Cluster expansion of a lattice gas on the hexagonal lattice of chains: how to share the energy among clusters

The infinite hexagonal lattice of chains consists of the integer points (x, y, z), with metric R² = 3x² + 3xy + 3y² + 2z². Each site has an occupation n = 0 or 1, and H = Σ V nᵢnⱼ + Σ W nᵢnⱼnₖ − Σ μ nᵢ, counting each pair once, with couplings labelled by symmetry class. W acts on every image of the equilateral triangle (0,0,0), (1,0,0), (0,1,0) (2 per site).

class | R² | example | pairs per site
1 | 2 | (0,0,0) to (0,0,1) | 1
2 | 3 | (0,0,0) to (1,0,0) | 3

Bound the ground-state energy per site, E₀, for (V₁, V₂, W, μ) = (3, 1, −1, 1), (4, 1, 1, 5) and (5, 5, 1, 32).

With spatial averages θ = ⟨n⟩, P = ⟨nᵢnⱼ⟩ and T = ⟨nᵢnⱼnₖ⟩, the energy per site is E = V₁P₁ + 3V₂P₂ + 2WT − μθ. If a cluster's energy ε averages to E over its symmetry images, then E₀ ≥ min ε. Equal shares divide each coefficient by the number of such terms in the cluster. Optimized shares, from a linear program, move weight between terms that are congruent under the lattice's symmetries. Consistent marginals also allow differences of congruent products that are not in H, which average to zero too. Every bound is checked exactly on all states. The clusters need not be nested, and a site's letter also stands for its value.

sites | cluster | terms in θ, P₁, P₂, T | states up to symmetry
6 | a (0,0,0), b (1,0,0), c (0,1,0), d (0,0,1), e (1,0,1), f (0,1,1) | 6, 3, 6, 2 | 13
8 | a (0,0,0), b (1,0,0), c (0,1,0), d (1,1,0), e (0,0,1), f (1,0,1), g (0,1,1), k (1,1,1) | 8, 4, 10, 4 | 58
10 | a (0,0,0), b (1,0,0), c (2,0,0), d (0,1,0), e (1,1,0), f (0,0,1), g (1,0,1), k (2,0,1), l (0,1,1), m (1,1,1) | 10, 5, 14, 6 | 288
14 | a (1,0,0), b (2,0,0), c (0,1,0), d (1,1,0), e (2,1,0), f (0,2,0), g (1,2,0), k (1,0,1), l (2,0,1), m (0,1,1), o (1,1,1), p (2,1,1), r (0,2,1), s (1,2,1) | 14, 7, 24, 12 | 904

The 6-site cluster can be checked by hand. The table below lists its states up to symmetry, with their sums of the terms in θ, P₁, P₂, T, and their energies.
For (3, 1, −1, 1), equal shares for (θ, P₁, P₂, T) are (−1/6, 1, 1/2, −1), which gives ε₁ ≥ −1/3.
For (4, 1, 1, 5), equal shares are (−5/6, 4/3, 1/2, 1), which gives ε₂ ≥ −2.
For (5, 5, 1, 32), equal shares are (−16/3, 5/3, 5/2, 1), which gives ε₃ ≥ −44/3.

abcdef | sums of its terms | 6ε₁ | 6ε₂ | 6ε₃
000000 | 0, 0, 0, 0 | 0 | 0 | 0
000001 | 1, 0, 0, 0 | −1 | −5 | −32
000011 | 2, 0, 1, 0 | 1 | −7 | −49
000111 | 3, 0, 3, 1 | 0 | 0 | −45
001001 | 2, 1, 0, 0 | 4 | −2 | −54
001010 | 2, 0, 0, 0 | −2 | −10 | −64
001011 | 3, 1, 1, 0 | 6 | −4 | −71
001110 | 3, 0, 1, 0 | 0 | −12 | −81
001111 | 4, 1, 3, 1 | 5 | 3 | −67
011011 | 4, 2, 2, 0 | 14 | 2 | −78
011101 | 4, 1, 2, 0 | 8 | −6 | −88
011111 | 5, 2, 4, 1 | 13 | 9 | −74
111111 | 6, 3, 6, 2 | 18 | 24 | −60

For (3, 1, −1, 1), take particles only where x − y − z ≡ 0 mod 3 (3-site cell, space group R-3m). Its moments (θ, P₁, P₂, T) are (1/3, 0, 0, 0), so E₀ ≤ −1/3. The table gives a lowest state of each cluster under equal shares, and its lower bounds. Gaps, in brackets, are relative to the ordering energy (a uniformly random configuration’s energy minus this one’s), 3/4 + 1/3 = 13/12. Consistent marginals gain nothing over optimized shares on these clusters. An entry “same” repeats the bound to its left.

sites | lowest state | equal | optimized
6 | 001010 | −1/3 | same
8 | 00101001 | −3/8 (3.8%) | −1/3
10 | 0011010001 | −2/5 (6.2%) | −1/3
14 | 01100011000110 | −3/7 (8.8%) | −1/3

So E₀ = −1/3. On 8 sites equal shares pick 00101001, which, averaged over the cluster's symmetries, gives ⟨b⟩ = 1/4 but ⟨a⟩ = 1/2, although these are congruent.

For (4, 1, 1, 5), take particles only where y + z ≡ 0 mod 2 (2-site cell, space group Immm). Its moments are (1/2, 0, 1/6, 0), so E₀ ≤ −2. Gaps, in brackets, are relative to the ordering energy, −1/2 + 2 = 3/2. Consistent marginals gain nothing over optimized shares on these clusters.

sites | lowest state | equal | optimized
6 | 001110 | −2 | same
8 | 01101001 | −11/5 (13%) | −2
10 | 0011011001 | −29/14 (4.8%) | −2
14 | 01100011000110 | −15/7 (9.5%) | −2

So E₀ = −2. On 8 sites equal shares pick 01101001, which gives ⟨bc⟩ = 1/2 but ⟨ab⟩ = 0.

For (5, 5, 1, 32), take vacancies only where x − y − z ≡ 0 mod 3 (3-site cell, space group R-3m). Its moments are (2/3, 1/3, 1/3, 0), so E₀ ≤ −44/3. Gaps, in brackets, are relative to the ordering energy, −43/4 + 44/3 = 47/12. Consistent marginals gain nothing over optimized shares on these clusters.

sites | lowest state | equal | optimized
6 | 011101 | −44/3 | same
8 | 10111101 | −31/2 (21%) | −44/3
10 | 1011110111 | −531/35 (13%) | −44/3
14 | 11101111110111 | −219/14 (25%) | −44/3

So E₀ = −44/3. On 8 sites equal shares pick 10111101, which gives ⟨bf⟩ = 0 but ⟨ae⟩ = 1.

The linear programs for the two largest clusters took 0.1 s on 10 sites and 0.4 s on 14 sites.